Lattice gas on the maple-leaf lattice, with V₁, V₁′, V₁″, V₂ and V₃

The infinite maple-leaf lattice consists of the integer points (x, y) with x + 3y not divisible by 7, with metric R² = x² + xy + y². Each site has an occupation n = 0 or 1, and H = Σ V nᵢnⱼ, counting each pair once, with couplings labelled by symmetry class.

class | R² | example | pairs per site
1 | 1 | (1,0) to (2,0) | 1
1′ | 1 | (1,0) to (0,1) | 1
1″ | 1 | (0,1) to (1,1) | 1/2
2 | 3 | (−1,0) to (0,1) | 1
3 | 4 | (1,0) to (3,0) | 1

Bound the least energy per site E₀ at each density θ from 0 to 1/2, for (V₁, V₁′, V₁″, V₂, V₃) = (3, 3, −1, 1, 1), (6, 2, 1, −3, 1) and (20, 14, 21, 5, 2).

With spatial averages θ = ⟨n⟩ and P = ⟨nᵢnⱼ⟩, the energy per site is E = V₁P₁ + V₁′P₁′ + (1/2)V₁″P₁″ + V₂P₂ + V₃P₃. An inequality that holds in every state of a small cluster can be averaged over all the cluster's symmetry images. That makes it a linear constraint on these moments in any configuration, periodic or not. Below, a, b, c, … are the values on a cluster's sites, in order, and brackets give the classes of their pairs. Coexisting domains of two structures attain the chord between their points (θ, E). Kanamori's method proves a chord to be E₀ by writing E minus the chord as a sum of nonnegative terms.

For (3, 3, −1, 1, 1), E = 3P₁ + 3P₁′ − (1/2)P₁″ + P₂ + P₃. A search of periodic cells suggests these structures, with moments (θ, P₁, P₁′, P₁″, P₂, P₃):
I: the empty lattice; (0, 0, 0, 0, 0, 0); E = 0
II: particles only where 2x − y ≡ 3, 4 mod 7 (6-site cell); (1/3, 0, 0, 1/3, 0, 0); E = −1/6
III: vacancies only where 2x − y ≡ 1, 6 mod 7 (6-site cell); (2/3, 1/3, 1/3, 2/3, 1/3, 1/3); E = 7/3

On the pair a (0,1), b (1,1) [in class 1″], L₁ = ⟨b(1−a)⟩ = θ − P₁″ ≥ 0.
Chord I–II is exact, as E + (1/2)θ = (1/2)L₁ + 3P₁ + 3P₁′ + P₂ + P₃ ≥ 0.
On the triangle a (1,0), b (−1,1), c (0,1) [ac, bc in class 1′; ab in 2], the integer N = a+b+c has ⟨N⟩ = 3θ and ⟨N²⟩ = 3θ + 4P₁′ + 2P₂, so (N−1)(N−2) ≥ 0 gives L₂ = 1 − 3θ + 2P₁′ + P₂ ≥ 0.
On (1,0), (2,0), (3,0) [ab in 1; bc in 1′; ac in 3], (a+b+c−1)(a+b+c−2) ≥ 0 gives L₃ = 1 − 3θ + P₁ + P₁′ + P₃ ≥ 0.
On (1,0), (2,0), (1,1) [all pairs in class 1], (a+b+c−1)(a+b+c−2) ≥ 0 gives L₄ = 1 − 3θ + 3P₁ ≥ 0.
Chord II–III is exact, as E − ((15/2)θ − 8/3) = (1/2)L₁ + L₂ + L₃ + (2/3)L₄ ≥ 0.

So at chemical potential μ the ground state has θ = 1/3 for −1/2 < μ < 15/2. A linear program at fixed θ also bounds E₀, starting from the range that the one-site moment leaves each term alone (Fréchet's inequalities). At the θ of II these already give E₀ ≥ −1/6, which it attains. The L add nothing there.

For (6, 2, 1, −3, 1), E = 6P₁ + 2P₁′ + (1/2)P₁″ − 3P₂ + P₃. The candidates are:
I: θ = 0, E = 0
IV: particles only where x − y ≡ 0 mod 3 (18-site cell); (1/3, 0, 0, 0, 1/3, 0); E = −1
V: particles only where 2x − y ≡ 1, 2, 5, 6, 10, 11 mod 14 (12-site cell); (1/2, 1/6, 0, 1/3, 1/2, 1/3); E = 0

On (−1,0), (0,1) [in class 2], L₅ = ⟨b(1−a)⟩ = θ − P₂ ≥ 0.
Chord I–IV is exact, as E + 3θ = 3L₅ + 6P₁ + 2P₁′ + (1/2)P₁″ + P₃ ≥ 0.
On (1,0), (0,1), (1,1) [ac in 1; ab in 1′; bc in 1″], (a+b+c−1)(a+b+c−2) ≥ 0 gives L₆ = 1 − 3θ + P₁ + P₁′ + P₁″ ≥ 0.
Chord IV–V is exact, as E − (6θ − 3) = L₃ + (3/2)L₄ + 3L₅ + (1/2)L₆ + (1/2)P₁′ ≥ 0.
So θ = 1/3 for −3 < μ < 6.

For (20, 14, 21, 5, 2), E = 20P₁ + 14P₁′ + (21/2)P₁″ + 5P₂ + 2P₃. The candidates are:
I: θ = 0, E = 0
VI: particles only at (0,−1), (2,0), (0,1), (3,1), (5,1), (0,4), with periods (6,−2), (2,4) (24-site cell); (1/4, 0, 0, 0, 0, 0); E = 0
VII: particles only at (2,−2), (4,−2), (−2,−1), (0,−1), (2,0), (−2,1), (0,1), (3,1), (−1,3), (2,3), (4,3), (0,4), with periods (7,0), (0,7) (42-site cell); (2/7, 0, 0, 0, 0, 1/7); E = 2/7
IV: θ = 1/3, E = 5/3
VIII: particles only where 9x − y ≡ 1, 2, 4, 9, 13, 15, 18, 20, 24, 26, 30, 32, 37, 38, 41, 43, 45, 52, 54 mod 56 (48-site cell); (19/48, 1/16, 1/8, 0, 7/48, 1/8); E = 191/48
IX: particles only where x − 4y ≡ 1, 3, 5, 9, 11, 13, 16, 19 mod 21 (18-site cell); (4/9, 1/9, 1/9, 1/9, 1/9, 2/9); E = 107/18
X: particles only where 2x − y ≡ 1, 4, 5, 9, 10, 13 mod 14 (12-site cell); (1/2, 1/6, 1/6, 1/6, 1/6, 1/6); E = 103/12

Chord I–VI is exact, as E = 20P₁ + 14P₁′ + (21/2)P₁″ + 5P₂ + 2P₃ ≥ 0.
On a (1,−1), b (1,0), c (0,1), d (1,1) [bd in 1; ab, bc in 1′; cd in 1″; ac in 2; ad in 3], N = a+b+c+d has ⟨N⟩ = 4θ and ⟨N²⟩ = 4θ + 2P₁ + 4P₁′ + 2P₁″ + 2P₂ + 2P₃, so (N−1)(N−2) ≥ 0 gives L₇ = 1 − 4θ + P₁ + 2P₁′ + P₁″ + P₂ + P₃ ≥ 0.
Chord VI–VII is exact, as E − (8θ − 2) = 2L₇ + 18P₁ + 10P₁′ + (17/2)P₁″ + 3P₂ ≥ 0.
On a (1,0), b (2,0), c (0,1), d (1,1), e (2,1), f (0,2), add these lines, whose means follow the arrows:
  −(a + b + c + e + f) − 2d → −7θ
  ab + ad + bd + cf → 4P₁
  ac + de + df → 3P₁′
  be + cd → 2P₁″
  ef → P₂
Over 2⁶ states the least sum is −2, so L₈ = 2 − 7θ + 4P₁ + 3P₁′ + 2P₁″ + P₂ ≥ 0.
Chord VII–IV is exact, as E − (29θ − 8) = 2L₇ + 3L₈ + 6P₁ + P₁′ + (5/2)P₁″ ≥ 0.
Chord IV–VIII is exact, as E − (37θ − 32/3) = (5/3)L₄ + L₆ + 2L₇ + 3L₈ + (3/2)P₁″ ≥ 0.
On a (2,−1), b (1,0), c (2,0), d (3,0), e (−1,1), f (0,1), g (1,1), k (2,1), l (−1,2), m (0,2), add:
  −(a + d + e + l) − 2(b + f + g + k + m) − 3c → −17θ
  bc + bg + cg + dk + fl + fm + lm → 7P₁
  ac + bf + cd + ef + gk + gm → 6P₁′
  2ck + ab + el + fg → 5P₁″
  ad + be + km → 3P₂
  cm → P₃
Over 2¹⁰ states the least sum is −5, so L₉ = 5 − 17θ + 7P₁ + 6P₁′ + 5P₁″ + 3P₂ + P₃ ≥ 0.
Chord VIII–IX is not proved: E − ((283/7)θ − 1264/105) = (5/3)L₄ + (83/35)L₆ + (46/35)L₇ + (57/35)L₈ + (24/35)L₉ + (9/70)P₁″ ≥ 0 falls 1/70 short, at moments (2/5, 1/15, 2/15, 0, 2/15, 2/15) for which no structure was found.
On (1,−1), (−1,0), (0,1) [all pairs in class 2], (a+b+c−1)(a+b+c−2) ≥ 0 gives L₁₀ = 1 − 3θ + 3P₂ ≥ 0.
Chord IX–X is exact, as E − ((95/2)θ − 91/6) = (3/4)L₂ + (19/6)L₄ + (17/2)L₆ + 2L₇ + (3/4)L₁₀ ≥ 0.
So θ = 1/4 for 0 < μ < 8, θ = 2/7 for 8 < μ < 29 and θ = 1/3 for 29 < μ < 37. This leaves out the structures next to an unproved chord. At θ = 1/2 the linear program's bound, with Fréchet's inequalities always kept, drops from 103/12 to 25/3 without L₂, 91/12 without L₄, 187/24 without L₆ and 403/48 without L₁₀. No other single L matters there.

The searches whose results were kept took 0.1 s, with candidate clusters and inequalities already listed.